Testing the largest local energy for a quadratic-plus-quartic potential on the line

(a) A particle on the line has H = −d²/dx² + V with V = x⁴/2 + x² (ħ²/2m = 1). E₀ is its lowest energy. The ground state has no node, so work among even states. By symmetry all formulas are written for x > 0. Let φ > 0 have −φ′/φ = W, where W = 2x² + 3x/2. Prove or refute the claim E₀ ≤ sup Hφ/φ.
(b) As in (a), with V = x⁴/2 + 2x² and W = 2x² + x.

Bounds are rounded outwards (lower ones down, upper ones up). Gaps and percentages come from the rounded numbers as printed.

(a) The local energy is U = Hφ/φ = V + W′ − W². Here
  W′ = 4x + 3/2 and W² = 4x⁴ + 6x³ + 9x²/4
  U = −7x⁴/2 − 6x³ − 5x²/4 + 4x + 3/2
  61/25 − U = 7x⁴/2 + 6x³ + 5x²/4 − 4x + 47/50 = (7/2)(x² + 6x/7 − 9/20)² + (64/35)(x − 91/256)² + 1/5120 ≥ 0
so sup U ≤ 61/25 = 2.44. As φ = e^(−2x³/3 − 3x²/4) decays, its energy is an average of U, and the claim is true.

The other half of Barta's inequality, E₀ ≥ inf U, holds for any other W too, and needs no decay. With W = bx² + ax, U = (1/2 − b²)x⁴ − 2abx³ + (1 − a²)x² + 2bx + a, and inf U is largest near a = 1.18 and b = 0.164. For W = x²/8 + 19x/16,
  W′ = x/4 + 19/16 and W² = x⁴/64 + 19x³/64 + 361x²/256
  U = 31x⁴/64 − 19x³/64 − 105x²/256 + x/4 + 19/16
  U − 7/6 = (x − 4/5)²(31x²/64 + 725x/1536 + 25/768) + 47x³/7680 + x²/400 ≥ 0
so E₀ ≥ 7/6 > 1.166.

Upper bound. The state ψ = e^(−ax²/2) has ⟨xⁿ⁺²⟩/⟨xⁿ⟩ = (n + 1)/(2a), and kinetic energy a/2. So ⟨H⟩ = a/2 + 3/(8a²) + 1/(2a), which has a minimum near a = 1.43, and a = 3/2 gives E₀ ≤ 3/4 + 1/6 + 1/3 = 5/4 = 1.25.

So 1.166 ≤ E₀ ≤ 1.250, a gap of 6.8% of the zero-point energy. Numerically (uncertified) E₀ ≈ 1.2419. On the same scale the lower bound misses it by 6.1%, and the upper bounds 2.440 and 1.250 by 96% and 0.65%.

(b) Here
  W′ = 4x + 1 and W² = 4x⁴ + 4x³ + x²
  U = −7x⁴/2 − 4x³ + x² + 4x + 1
  127/50 − U = 7x⁴/2 + 4x³ − x² − 4x + 77/50 = x(x − 1/2)²(7x/2 + 15/2) + (45/8)(x − 47/90)² + 43/7200 ≥ 0
so sup U ≤ 127/50 = 2.54. As φ = e^(−2x³/3 − x²/2) decays, its energy is an average of U, and the claim is true.

With W = bx² + ax, U = (1/2 − b²)x⁴ − 2abx³ + (2 − a²)x² + 2bx + a, and inf U is largest near a = 1.52 and b = 0.121. For W = x²/8 + 38x/25,
  W′ = x/4 + 38/25 and W² = x⁴/64 + 19x³/50 + 1444x²/625
  U = 31x⁴/64 − 19x³/50 − 194x²/625 + x/4 + 38/25
  U − 38/25 = 31x⁴/64 − 19x³/50 − 194x²/625 + x/4 = x(x − 4/5)²(31x/64 + 25/64) + 7x³/1600 + 23x²/5000 ≥ 0
so E₀ ≥ 38/25 = 1.52.

Upper bound. The state ψ = e^(−ax²/2) has ⟨xⁿ⁺²⟩/⟨xⁿ⟩ = (n + 1)/(2a), and kinetic energy a/2. So ⟨H⟩ = a/2 + 3/(8a²) + 1/a, which has a minimum near a = 1.70, and a = 3/2 gives E₀ ≤ 3/4 + 1/6 + 2/3 = 19/12 < 1.584.

So 1.520 ≤ E₀ ≤ 1.584, a gap of 4.1% of the zero-point energy. Numerically (uncertified) E₀ ≈ 1.5652. On the same scale the lower bound misses it by 2.9%, and the upper bounds 2.540 and 1.584 by 62% and 1.2%.